54 particles with the Riesz repulsion 1/r⁹ in a periodic 3D cell

54 identical classical particles lie in a periodic cell of volume 54, which is a cube. They and their images interact by v(r) = 1/r⁹. Enclose e₀, the least value of the energy per particle e.

Bounds are rounded outwards (lower ones down, upper ones up). Gaps come from the printed bounds.

The edges are 3.78, 3.78, 3.78, and the wave exp(2πik·x) with indices (n₁ n₂ n₃) has k² = q/14.287, where q = n₁² + n₂² + n₃². Take Ewald's split v = s + w with s = ∫ exp(−τr²) τ^(7/2) dτ/Γ(9/2) over τ > π, and let a hat denote the Fourier transform. Then e = b + ½ Σ s(r) + ½ Σ m ŵ(k). The first sum is over a particle's partners and images, averaged over particles, and the second over k ≠ 0, with m = |Σ exp(2πik·x)|²/2916. The constant is b = [ŵ(0) − w(0)]/2 = 0.825. Both sums are nonnegative, so e₀ ≥ 0.82.

A Bravais lattice fits if its reciprocal basis has integer indices with determinant ±54. The best found are:
basis | q | first three r (partners) | ½ Σ s | ½ Σ m ŵ | e, at most
(1 1 4) (4 1 1) (1 4 1) | 18, 18, 18 | 1.091 (8), 1.26 (6), 1.782 (12) | 1.20 | 0.23 | 2.26
(2 3 −1) (3 −1 −3) (1 0 4) | 14, 19, 17 | 1.062 (2), 1.071 (2), 1.075 (2) | 1.39 | 0.25 | 2.47
(1 2 3) (1 4 −1) (3 −3 0) | 14, 18, 18 | 1.029 (2), 1.091 (6), 1.26 (4) | 1.42 | 0.25 | 2.50
(3 −1 −2) (1 0 4) (3 3 0) | 14, 17, 18 | 1.022 (2), 1.029 (2), 1.163 (2) | 1.48 | 0.25 | 2.56
The best of 304 numerical descents is lower by 0.00094 (before rounding). A particle's nearest partners average 8 at 1.09–1.10, 0.67 at 1.16, 1.33 at 1.21, 2 at 1.24–1.25, 1.33 at 1.33 and 0.67 at 1.38, and its verified energy gives e₀ ≤ 2.26.

Following Delsarte and Yudin, move a function g(x) = Σ g_k cos(2πk·x)/54 from the first sum to the second. Both stay nonnegative if g lies below s summed over images and g_k ≥ −ŵ(k), and the bound rises by [g₀ − g(0)]/2. Linear programs find g, and Taylor bounds on boxes prove the inequality. Gaps are relative to the 1.44 between b and the upper bound. Unused waves have g_k = 0, so their ½ Σ m ŵ is dropped, which is listed for the best trial on the same scale. The relaxed (dual) optimum can give an unused wave an impossible m ≤ −0.002, and the first with k² < 5.5 is named.
q up to | waves | lower bound | gap | dropped | violated | seconds
5 | 56 | 0.91 | 94% | 16% | m(2 1 1) = −0.28 | 0.2
10 | 146 | 1.54 | 50% | 16% | m(3 1 1) = −0.18 | 0.3
17 | 304 | 1.82 | 31% | 15% | m(4 2 2) = −0.082 | 0.7
34 | 846 | 2.08 | 13% | under 0.1% | m(5 3 1) = −0.084 | 2.2
52 | 1574 | 2.10 | 11% | under 0.1% | m(6 4 3) = −0.034 | 5.0
69 | 2468 | 2.10 | 11% | under 0.1% | m(6 5 3) = −0.059 | 15
So 2.10 ≤ e₀ ≤ 2.26.

Some waves of the best certificate, with m averaged over those related by symmetry (uncertified; 0 means zero within the solvers' tolerance):
indices | number | q | k | ŵ | ŵ + g_k | m, relaxed | m, trial
(1 0 0) | 6 | 1 | 0.265 | 3.60 | 9.81 | 0 | 0
(1 1 0) | 12 | 2 | 0.374 | 2.66 | 7.54 | 0 | 5×10⁻⁷
(1 1 1) | 8 | 3 | 0.458 | 1.98 | 5.77 | 0 | 0
(2 2 0) | 12 | 8 | 0.748 | 0.497 | 1.27 | 0 | 5×10⁻⁶
(2 2 1) | 24 | 9 | 0.794 | 0.381 | 0.908 | 0 | 0
(3 0 0) | 6 | 9 | 0.794 | 0.381 | 0.911 | 0 | 0
(3 1 0) | 24 | 10 | 0.837 | 0.293 | 0.626 | 0 | 0
(3 1 1) | 24 | 11 | 0.877 | 0.225 | 0.417 | 0 | 0
(2 2 2) | 8 | 12 | 0.916 | 0.174 | 0.274 | 0 | 8×10⁻⁵
(3 2 0) | 24 | 13 | 0.954 | 0.134 | 0.158 | 0 | 0
(3 2 1) | 48 | 14 | 0.990 | 0.104 | 0.091 | 0 | 0.0039
(4 0 0) | 6 | 16 | 1.058 | 0.0624 | 0.028 | 0 | 0
(3 2 2) | 24 | 17 | 1.091 | 0.0485 | 0 | 0.038 | 0
(4 1 0) | 24 | 17 | 1.091 | 0.0485 | 0.0045 | 0 | 0
(3 3 0) | 12 | 18 | 1.122 | 0.0377 | 0 | 0.18 | 0.49
(4 1 1) | 24 | 18 | 1.122 | 0.0377 | 0 | 0.18 | 0.22
(3 3 1) | 24 | 19 | 1.153 | 0.0294 | 0 | 0.12 | 0
(4 2 0) | 24 | 20 | 1.183 | 0.0229 | 0 | 0.063 | 0.016
(4 2 1) | 48 | 21 | 1.212 | 0.0179 | 0 | 0.015 | 0
(3 3 2) | 24 | 22 | 1.241 | 0.0139 | 0 | 0.037 | 0
(4 4 2) | 24 | 36 | 1.587 | 0.000466 | 0.0087 | 0 | 0.22
Over all waves, and from unrounded values, the trial's ½ Σ (ŵ + g_k) m is 26% of the gap, with 15% from (4 4 2), and its pairs' s − g is the rest.

The infinite fcc crystal has e = 2.21. That lies within the enclosure, so no frustration is proved.